Masses 1, 4 and 5 with charges 1, 2 and 1 in a 3D trap, at coupling 0.2

In the 3D continuum (ħ = 1), with no exchange symmetry imposed,
H = p₁²/2 + p₂²/8 + p₃²/10 + r₁²/2 + r₂² + r₃²/2 + 0.4/r₁₂ + 0.2/r₁₃ + 0.4/r₂₃.
Bound the lowest energy E.

Final and intermediate bounds are rounded outwards (lower ones down, upper ones up), with their coefficients rounded in the safe direction. Gaps come from the printed bounds.

1. No repulsion. Dropping the positive repulsion leaves independent oscillators, so E ≥ (3/2)(1 + √2/2 + √5/5) ≥ 3.231.

2. Tangents. By convexity in r², g/r ≥ 3g/(2d) − gr²/(2d³):
d = 1.5: 0.4/r₁₂ ≥ 0.4 − 0.119r₁₂²/2
d = 1.6: 0.2/r₁₃ ≥ 0.1875 − 0.049r₁₃²/2
d = 1.2: 0.4/r₂₃ ≥ 0.5 − 0.232r₂₃²/2
The potential is then at least 1.0875 + Σ Kᵢⱼrᵢ·rⱼ/2, with K = [0.832, 0.119, 0.049; 0.119, 1.649, 0.232; 0.049, 0.232, 0.719].

3. A sum of squares. For symmetric B and the mass matrix M, Σ ‖(∇ⱼ + (Br)ⱼ)ψ‖²/(2mⱼ) ≥ 0 says that the kinetic energy plus r·BM⁻¹Br/2 is at least (3/2)Σ Bᵢᵢ/mᵢ. B = [0.9, 0.08, 0.04; 0.08, 2.54, 0.23; 0.04, 0.23, 1.86] leaves
K − BM⁻¹B = [0.02008, −0.00564, −0.00648; −0.00564, 0.01912, −0.00281; −0.00648, −0.00281, 0.012255],
which is diagonally dominant, hence nonnegative. Dropping it, E ≥ 1.0875 + (3/2)(0.9 + 2.54/4 + 1.86/5) = 3.948.

4. A Gaussian trial state. In exp(−r·Cr/20), ⟨pᵢ²⟩ = 0.15Cᵢᵢ, and each Cartesian component has the covariance 5C⁻¹. A component of rᵢⱼ has the variance σ² = 5(C⁻¹ᵢᵢ + C⁻¹ⱼⱼ − 2C⁻¹ᵢⱼ), and ⟨1/rᵢⱼ⟩ = √(2/π)/σ. Take C = [9, 1, 0; 1, 25, 3; 0, 3, 18], whose leading minors are 9, 224, 3951, with C⁻¹ = [441, −18, 3; −18, 162, −27; 3, −27, 224]/3951.
Kinetic energy: 0.075(9 + 25/4 + 18/5) ≤ 1.4138
Trap: (15/2)(441 + 2·162 + 224)/3951 ≤ 1.8774
Repulsion: √(1580.4/π)·(0.4/√639 + 0.2/√659 + 0.4/√440) ≤ 0.9574
So E ≤ 1.4138 + 1.8774 + 0.9574 ≤ 4.249.

Result: 3.948 ≤ E ≤ 4.249. The gap is 29.6% of the trial energy's rise above step 1, 1.018.

Second case. With no exchange symmetry imposed,
H = p₁²/2 + p₂²/8 + p₃²/10 + r₁²/2 + r₂² + r₃²/2 + 1/r₁₂ + 0.5/r₁₃ + 1/r₂₃.

1. No repulsion. As in the last case.

2. Tangents. By convexity in r², g/r ≥ 3g/(2d) − gr²/(2d³):
d = 1.7: 1/r₁₂ ≥ 0.8823 − 0.204r₁₂²/2
d = 1.7: 0.5/r₁₃ ≥ 0.4411 − 0.102r₁₃²/2
d = 1.4: 1/r₂₃ ≥ 1.0714 − 0.365r₂₃²/2
The potential is then at least 2.3948 + Σ Kᵢⱼrᵢ·rⱼ/2, with K = [0.694, 0.204, 0.102; 0.204, 1.431, 0.365; 0.102, 0.365, 0.533].

3. A sum of squares. B = [0.82, 0.14, 0.08; 0.14, 2.34, 0.4; 0.08, 0.4, 1.54] leaves
K − BM⁻¹B = [0.01542, 0.0009, −0.00224; 0.0009, 0.0105, −0.0034; −0.00224, −0.0034, 0.01228],
which is diagonally dominant, hence nonnegative. Dropping it, E ≥ 2.3948 + (3/2)(0.82 + 2.34/4 + 1.54/5) ≥ 4.964.

4. A Gaussian trial state. Take C = [8, 2, 1; 2, 22, 5; 1, 5, 14], whose leading minors are 8, 172, 2206, with C⁻¹ = [283, −23, −12; −23, 111, −38; −12, −38, 172]/2206.
Kinetic energy: 0.075(8 + 22/4 + 14/5) = 1.2225
Trap: (15/2)(283 + 2·111 + 172)/2206 ≤ 2.3017
Repulsion: √(882.4/π)·(1/√440 + 0.5/√479 + 1/√359) ≤ 2.0664
So E ≤ 1.2225 + 2.3017 + 2.0664 ≤ 5.591.

Result: 4.964 ≤ E ≤ 5.591. The gap is 26.6% of the trial energy's rise above step 1, 2.36.

Third case. With no exchange symmetry imposed,
H = p₁²/2 + p₂²/8 + p₃²/10 + r₁²/2 + r₂² + r₃²/2 + 2/r₁₂ + 1/r₁₃ + 2/r₂₃.

1. No repulsion. As in the last case.

2. Tangents. By convexity in r², g/r ≥ 3g/(2d) − gr²/(2d³):
d = 1.8: 2/r₁₂ ≥ 1.6666 − 0.343r₁₂²/2
d = 2: 1/r₁₃ ≥ 0.75 − 0.125r₁₃²/2
d = 1.7: 2/r₂₃ ≥ 1.7647 − 0.408r₂₃²/2
The potential is then at least 4.1813 + Σ Kᵢⱼrᵢ·rⱼ/2, with K = [0.532, 0.343, 0.125; 0.343, 1.249, 0.408; 0.125, 0.408, 0.467].

3. A sum of squares. B = [0.71, 0.27, 0.09; 0.27, 2.12, 0.47; 0.09, 0.47, 1.41] leaves
K − BM⁻¹B = [0.008055, −0.00026, 0.003995; −0.00026, 0.00832, 0.00206; 0.003995, 0.00206, 0.006055],
which is diagonally dominant, hence nonnegative. Dropping it, E ≥ 4.1813 + (3/2)(0.71 + 2.12/4 + 1.41/5) ≥ 6.464.

4. A Gaussian trial state. Take C = [7, 3, 1; 3, 20, 6; 1, 6, 12], whose leading minors are 7, 131, 1336, with C⁻¹ = [204, −30, −2; −30, 83, −39; −2, −39, 131]/1336.
Kinetic energy: 0.075(7 + 20/4 + 12/5) = 1.08
Trap: (15/2)(204 + 2·83 + 131)/1336 = 2.8125
Repulsion: √(534.4/π)·(2/√347 + 1/√339 + 2/√292) ≤ 3.6352
So E ≤ 1.08 + 2.8125 + 3.6352 ≤ 7.528.

Result: 6.464 ≤ E ≤ 7.528. The gap is 24.8% of the trial energy's rise above step 1, 4.297.